Γ₈⊗t₂ Jahn–Teller model: fourth level of a sector

An electronic quartet is coupled to three degenerate vibrations aᵢ through Hermitian 4×4 matrices with ΓᵢΓₖ + ΓₖΓᵢ = 2δᵢₖ. Their number of quanta, N = Σaᵢ†aᵢ, has no cut-off, and in units of one quantum
H = N + 0.4ΣᵢΓᵢ(aᵢ + aᵢ†).
Enclose the fourth-lowest eigenvalue E among the states that H connects to a state of one quantum that ΣΓᵢaᵢ annihilates.

Bounds are rounded outwards (lower ones down, upper ones up). Gaps come from the printed numbers.

With A = ΣΓᵢaᵢ, anticommutation gives AA† + A†A = 2N + 3. So repeated A† generates a chain from N = 1, along which A†A takes the values 0, 5, 2, 7, 4, …. In this chain d(n) = ⟨n|H|n⟩ and β(n) = ⟨n−1|H|n⟩², counting sites from 0.
d(2j) = 2j + 1, β(2j) = 0.16(2j).
d(2j+1) = 2j + 2, β(2j+1) = 0.16(2j+5).
Thus d = 1, 2, 3, 4, 5, 6, 7, 8, … and β = 0, 0.8, 0.32, 1.12, 0.64, 1.44, 0.96, 1.76, ….

For any weight q > 0, a link can lower the energy by at most qψ(n)² + (β/q)ψ(n−1)², by a completed square. So H ≥ diag R, with R(n) = d(n) − q(n) − β(n+1)/q(n+1) and q(0) = 0. For the tail, q(2j) = 0.32(2j) and q(2j+1) = 0.16(2j+5) give
R(2j) = 2j + 1 − 0.32(2j) − 1 = 1.36j,
R(2j+1) = 2j + 2 − 0.16(2j+5) − 0.5 = 1.68j + 0.7.
Beyond site 8, R(n) ≥ R(10) = 6.8 ≥ x = 3.852, so there the pivots of H − x, eliminated inwards by p(n) = d(n) − x − β(n+1)/p(n+1), are at least q(n). From q(9) = 2.08, rounding down:
p(8): 5.148 − 2.08/2.08 → 4.148
p(7): 4.148 − 1.28/4.148 → 3.839
p(6): 3.148 − 1.76/3.839 → 2.689
p(5): 2.148 − 0.96/2.689 → 1.79
p(4): 1.148 − 1.44/1.79 → 0.343
p(3): 0.148 − 0.64/0.343 → −1.718
p(2): −0.852 + 1.12/1.718 → −0.201
p(1): −1.852 + 0.32/0.201 → −0.26
p(0): −2.852 + 0.8/0.26 → 0.224
With three negative pivots, Sylvester's law of inertia allows at most three levels below x, so E ≥ 3.852.

Cutting the chain after site 8 can only raise each level (Ritz). At x = 3.854, rounding up:
p(8): 5.146 → 5.146
p(7): 4.146 − 1.28/5.146 → 3.898
p(6): 3.146 − 1.76/3.898 → 2.695
p(5): 2.146 − 0.96/2.695 → 1.79
p(4): 1.146 − 1.44/1.79 → 0.342
p(3): 0.146 − 0.64/0.342 → −1.725
p(2): −0.854 + 1.12/1.725 → −0.204
p(1): −1.854 + 0.32/0.204 → −0.285
p(0): −2.854 + 0.8/0.285 → −0.046
Four are negative, so E < 3.854.

Likewise, with more digits and enough sites to converge, for levels 1 to 5:
level | uncoupled | lower | upper
1 | 1 | 0.4366 | 0.4367
2 | 2 | 1.9833 | 1.9834
3 | 3 | 2.7613 | 2.7614
4 | 4 | 3.8533 | 3.8534
5 | 5 | 4.8688 | 4.8689
Levels 2 and 3 stay at least 0.777 apart.

Levels 3 to 5 have the mean spacing D ≈ 1.05. Each row is a separate certificate, whose pivots keep more digits than the worked ones.
last site kept | lower (pivots) | upper (chain cut there) | gap/D | time
3 | 2.72 (tail) | 4.71 | 1.9 | 4 ms
4 | 3.73 | 4.23 | 0.48 | 4 ms
6 | 3.834 | 3.864 | 0.029 | 3 ms
7 | 3.8525 | 3.8542 | 0.0016 | 3 ms
9 | 3.8533485 | 3.8533538 | 5.0e-6 | 4 ms
11 | 3.8533514509 | 3.8533514577 | 6.5e-9 | 5 ms
(tail): set by the least R further out.

The uncertified eigenvector's largest weights are 44% on site 4, 22% on site 2 and 20% on site 5, with ⟨N⟩ ≈ 4.66.